Zero-point energy of singlet SnBr₂ with the exact kinetic energy

In singlet SnBr₂, let ρ₁ and ρ₂ be the vectors from the central Sn to the two Br atoms, in units of 2.549 Å, and θ the angle between them. Put uᵢ = 1/|ρᵢ|, zᵢ = 1 − uᵢ and d = cos θ + 0.185. With the commonest isotopes and the centre of mass removed, in cm⁻¹,

H = −0.03288(∇₁² + ∇₂²) − (0.1471∇₁ + 0.1471∇₂)² + V₁ + V₂ + 0.03288(u₁² + u₂²)(234000d² + 117000d³) + W,
Vᵢ = 245000zᵢ² − 354000zᵢ³ + 20000000zᵢ⁶,
W = 44000z₁z₂ + 2100(z₁u₁d + z₂u₂d).

The potential was fitted to B3LYP/def2-TZVPP gradients near equilibrium, except for the sixth powers, which were added to keep each Vᵢ above most of its quadratic term. The rounded numbers define H. Bound the lowest of its levels E₀ ≤ E₁ ≤ … with zero angular momentum and no exchange symmetry imposed. All claims are about this model, not about experiment.

Bounds, including any figure marked "at least", are rounded outwards (lower ones down, upper ones up), and the coefficients of inequalities in the safe direction. Gaps and percentages come from the printed bounds.

Three steps lead to a solvable operator below H. The term with the sum of gradients is the central Sn atom's kinetic energy, which is nonnegative and is dropped. By Sturm's theorem Vᵢ ≥ 201000zᵢ². And completing squares, 44000z₁z₂ ≥ −22000(z₁² + z₂²) and 2100zᵢuᵢd ≥ −2400zᵢ² − 14000·0.03288uᵢ²d².

At zero angular momentum ψ depends only on the lengths ρᵢ and on c = cos θ, and on ρ₁ρ₂ψ each −∇ᵢ² acts as −∂²/∂ρᵢ² + uᵢ²L², with L² = −∂_c(1 − c²)∂_c. What is left therefore separates, since both bonds see the same angular operator L² + 220000d² + 117000d³. Its lowest levels λ are at least 459.95, 1379.41 and 2296.42, as found in Legendre polynomials with the potential among high degrees replaced by its minimum.

Each bond is then a Kratzer problem k(−∂²/∂ρ² + λu²) + Dz², with levels D(1 − g/n²) for g = D/k and n = v + ½ + √(g + λ + ¼), v = 0, 1, …. For Sn–Br, k = 0.03288 and D = 201000 − 22000 − 2400 = 176600, so g ≈ 5371050 and the lowest has n − √g ≈ 0.599284 and an energy of at least 91.29. Adding the two bonds' energies at the same λ, for quanta (v₁, v₂, angular), gives E₀ ≥ 182.58 from (0, 0, 0), E₁ ≥ 242.98 from (0, 0, 1), E₂ ≥ 303.2 from (0, 0, 2) and E₃ ≥ 334.77 from (0, 1, 0) (700 ms).

That bound on E₀ is 86.9 under the best upper bound below, or 32% of E₀. In the best trial state below (uncertified), the central atom's kinetic energy accounts for 50.9 of it, the lowered stretching curves for 20.5 and the cross terms for 12.2; the other 3.3 is gained by relaxing the state.

Temple's inequality needs a bound on E₁ above E₀ ≈ 269.5, and 242.98 is below it. Call the separable operator H₀. The levels of H₀ + t(H − H₀) rise with t, so a lower bound at one t holds at all larger t, and for H. If at some t a level's Ritz value is under the known bound on the next, Lehmann's method bounds that level and all lower ones from below. Starting from the separable state (0, 0, 2), with 520 functions (30 s):

t | known | Ritz value of the level beneath, at this t | new bounds
0.52 | E₂ ≥ 303.2 | 298.7 | E₁ ≥ 298.7

Now take ρ₁^2121.3 exp(−2120ρ₁) ρ₂^2121.3 exp(−2120ρ₂) (1 − cos θ)^211(1 + cos θ)^145 times a polynomial in ρ₁, ρ₂ and cos θ. All integrals are rational multiples of its norm (4.2 s). The Ritz energy ε is an upper bound, and with E₁ ≥ 298.7 and the variance σ², Temple's lower bound is ε − σ²/(298.7 − ε), provided that the denominator is positive.

degree | functions | ε | σ² | Temple's bound | gap/E₀
0 | 1 | 272.6 | 982.6 | 234.9 | 14%
2 | 10 | 269.6 | 64.74 | 267.3 | 0.85%
4 | 35 | 269.48 | 2.967 | 269.37 | 0.041%
6 | 84 | 269.4720 | 0.09775 | 269.4686 | 0.0013%
8 | 165 | 269.471907 | 0.002783 | 269.471811 | 3.6×10⁻⁵%
10 | 286 | 269.471905 | 7.936×10⁻⁵ | 269.471901 | 1.5×10⁻⁶%

So 269.471901 ≤ E₀ ≤ 269.471905 for singlet SnBr₂. The harmonic frequencies of this H are 235.663, 228.476 and 75.643, and half their sum, 269.891, is too high by at least 0.41. The best state has ⟨zᵢ⟩ = 0.000979 and ⟨d⟩ = −0.0011, uncertified.

Gaps and ratios use the printed bounds unless stated. Intermediate decimals and uncertified values are each rounded from full precision, but the half sum and the gain from relaxing use the printed ones. The final lower bound is the row of degree 10.